Two protons and four neutrons in the 0f7/2 shell with an attraction in J = 7 pairs alone: bounds on the lowest I = 2, T = 1 level

Two protons and four neutrons occupy one j = 7/2 orbit, a finite basis of 16 states. In MeV,
H = −n₇,
where n_J counts the pairs of angular momentum J = 0, …, 7 (isospin 1 for even J, 0 for odd). The lowest level thus has as many J = 7 pairs as its quantum numbers permit. Bound E, the lowest of the 13 levels with total spin I = 2 and isospin T = 1.

Bounds are rounded outwards (lower ones down, upper ones up). Gaps and percentages come from the printed numbers.

⟨H⟩ depends only on the mean n_J ≥ 0, so minimizing it under any conditions that every state obeys bounds E from below. There are 6·5/2 = 15 pairs, so E ≥ 15·(−1) = −15. Written as a sum over pairs, T² fixes Y = n₀ + n₂ + n₄ + n₆ at T(T + 1)/2 + 3·6·4/8 = 10. Likewise I² fixes X = 2 n₁ + 6 n₂ + 12 n₃ + 20 n₄ + 30 n₅ + 42 n₆ + 56 n₇ at I(I + 1) + 6·4·j(j + 1) = 6 + 378 = 384. These sum rules give −5.00, at n₂ = 48/7, n₄ = 22/7 and n₇ = 5.

The square of the rank-k multipole operator (k = 2, …, 7) can't be negative. Recoupled into pairs, it is G_k = 6 + 2 Σ R_k(J) n_J ≥ 0, with R_k(J) = −8(−1)^J{7/2 7/2 J; 7/2 7/2 k} (a 6j symbol). The isovector one (k ≥ 1) is G′_k = 18 + 2 (Σ_(J even) − 3 Σ_(J odd)) R_k(J) n_J ≥ 0. The SO(5) quasi-spin Casimir gives n₀ = [(6 − v)(16 − v)/4 + t(t + 1) − 2]/8 at seniority v and reduced isospin t. State counting allows (v, t) = (2, 1), (4, 2), (4, 1), (4, 0) and (6, 1), with n₀ = 7/4, 5/4, 3/4, 1/2 and 0, so n₀ ≤ 7/4.

Of these 14 inequalities the minimum violates three. Each step imposes the violated one that raises the bound most. Bounds come from the unrounded minima.
1. G′₁ = 18 − (126 n₀ − 354 n₁ + 102 n₂ − 234 n₃ + 46 n₄ − 18 n₅ − 42 n₆ + 294 n₇)/63 is −18.7 there. Imposing G′₁ ≥ 0 gives E ≥ −3.64, at n₀ = 89/80, n₁ ≈ 1.37, n₄ = 711/80 and n₇ ≈ 3.63. In its place, G₇ (which was −0.84) would give −4.82 and G₆ (which was −0.64) would give no gain.
2. G₅ = 6 − (6006 n₀ + 286 n₁ − 3146 n₂ + 78 n₃ + 2678 n₄ − 2178 n₅ + 742 n₆ − 98 n₇)/3003 is −4.16 there. Imposing G₅ ≥ 0 gains nothing, but moves the minimum to n₀ ≈ 0.0395, n₁ ≈ 1.37, n₂ ≈ 1.53, n₄ ≈ 8.43 and n₇ ≈ 3.63.
3. G₆ = 6 + (858 n₀ − 286 n₁ − 286 n₂ + 442 n₃ − 286 n₄ + 106 n₅ − 22 n₆ + 2 n₇)/429 is −1.46 there. Imposing G₆ ≥ 0 gains nothing, but moves the minimum to n₀ ≈ 0.479, n₁ ≈ 1.37, n₂ ≈ 1.63, n₄ ≈ 7.43, n₆ ≈ 0.461 and n₇ ≈ 3.63.
4. G′₂ = 18 + (210 n₀ − 510 n₁ + 98 n₂ − 30 n₃ − 70 n₄ + 330 n₅ − 70 n₆ − 294 n₇)/105 is −1.6 there. Imposing G′₂ ≥ 0 gains nothing, but moves the minimum to n₀ ≈ 0.327, n₁ ≈ 1.37, n₂ ≈ 2.88, n₄ ≈ 5.68, n₆ ≈ 1.12 and n₇ ≈ 3.63.
Now all 14 hold, and G₅ is no longer tight. The linear program's multipliers give a certificate, in which no term after the first is negative in this sector. Using Σ n_J = 15,
H = −785/216 + (5/27) n₃ + (14/27) n₅ + (7/96) G′₁ + (59/108) (Y − 10) − (1/216) (X − 384) ≥ −785/216.
Leaving out one group at a time, the linear program falls to −4.77 without the G′_k, and can spare seniority, the even-rank G_k or the odd-rank G_k.

Trial states in this sector bound E from above. One of greatest G₂, with n_J ≈ 1.29, 0.86, 3.37, 0.96, 2.10, 0.19, 3.23, 2.98, gives E ≤ −2.97. The best I = 2, T = 1 vector in 153 determinants (30 ms), with n_J ≈ 1.21, 0.83, 3.37, 1.04, 2.26, 0.13, 3.16, 3.00, gives E ≤ −2.99. The best vector's excess of 0.65 MeV over −3.64 comes from the certificate's terms (multiplier times value in the unrounded state), led by (7/96)·5.14 for G′₁ (58%), (5/27)·1.04 for n₃ (30%) and (14/27)·0.130 for n₅ (10%). The other 2% is rounding.

For O of the form a†a†a† (T1) or a†a†a (T2), the three-body terms of O†O + OO† ≥ 0 cancel, which leaves 37 matrix conditions on the n_J, of size ≤ 8. Another minimum of the linear program violates eleven, above all T2 at rank 3/2 and isospin 1/2. With all 37, a minimum (uncertified) has n_J ≈ 1.08, 0.79, 4.02, 0.99, 1.81, 0.00, 3.09, 3.22.
conditions | E ≥ | gap | time
sum rules | −5.00 | 221% | <1 ms
linear program | −3.64 | 71% | <1 ms
+ T1 | −3.61 | 68% | 10 ms
+ T2 | −3.22 | 25% | 40 ms
Gaps to the upper bound are shares of the 0.91 MeV of binding below −2.08, the mean energy of all T = 1 states. So −3.22 ≤ E ≤ −2.99 MeV, with the lower bound from the T2 row, whose own certificate isn't printed.

Nearby spins have these numbers of levels, two lower bounds and upper bound.
I | levels | linear program | + T1, T2 | E ≤
0 | 5 | −3.61 | −3.19 | −3.00
1 | 4 | −3.62 | −3.19 | −2.26
2 | 13 | −3.64 | −3.22 | −2.99
3 | 11 | −3.67 | −3.25 | −2.58
4 | 17 | −3.70 | −3.30 | −3.00
5 | 13 | −3.75 | −3.36 | −2.74
6 | 16 | −3.81 | −3.40 | −3.03
7 | 11 | −3.87 | −3.44 | −2.81
A further trial vector, of unrestricted spin, puts the lowest T = 1 level at or below −3.51. Run on all 15 possible spins, listed or not, the linear program excludes none. Adding T1 and T2 leaves 9 ≤ I ≤ 14, the least bound among the rest being −3.49 at I = 8.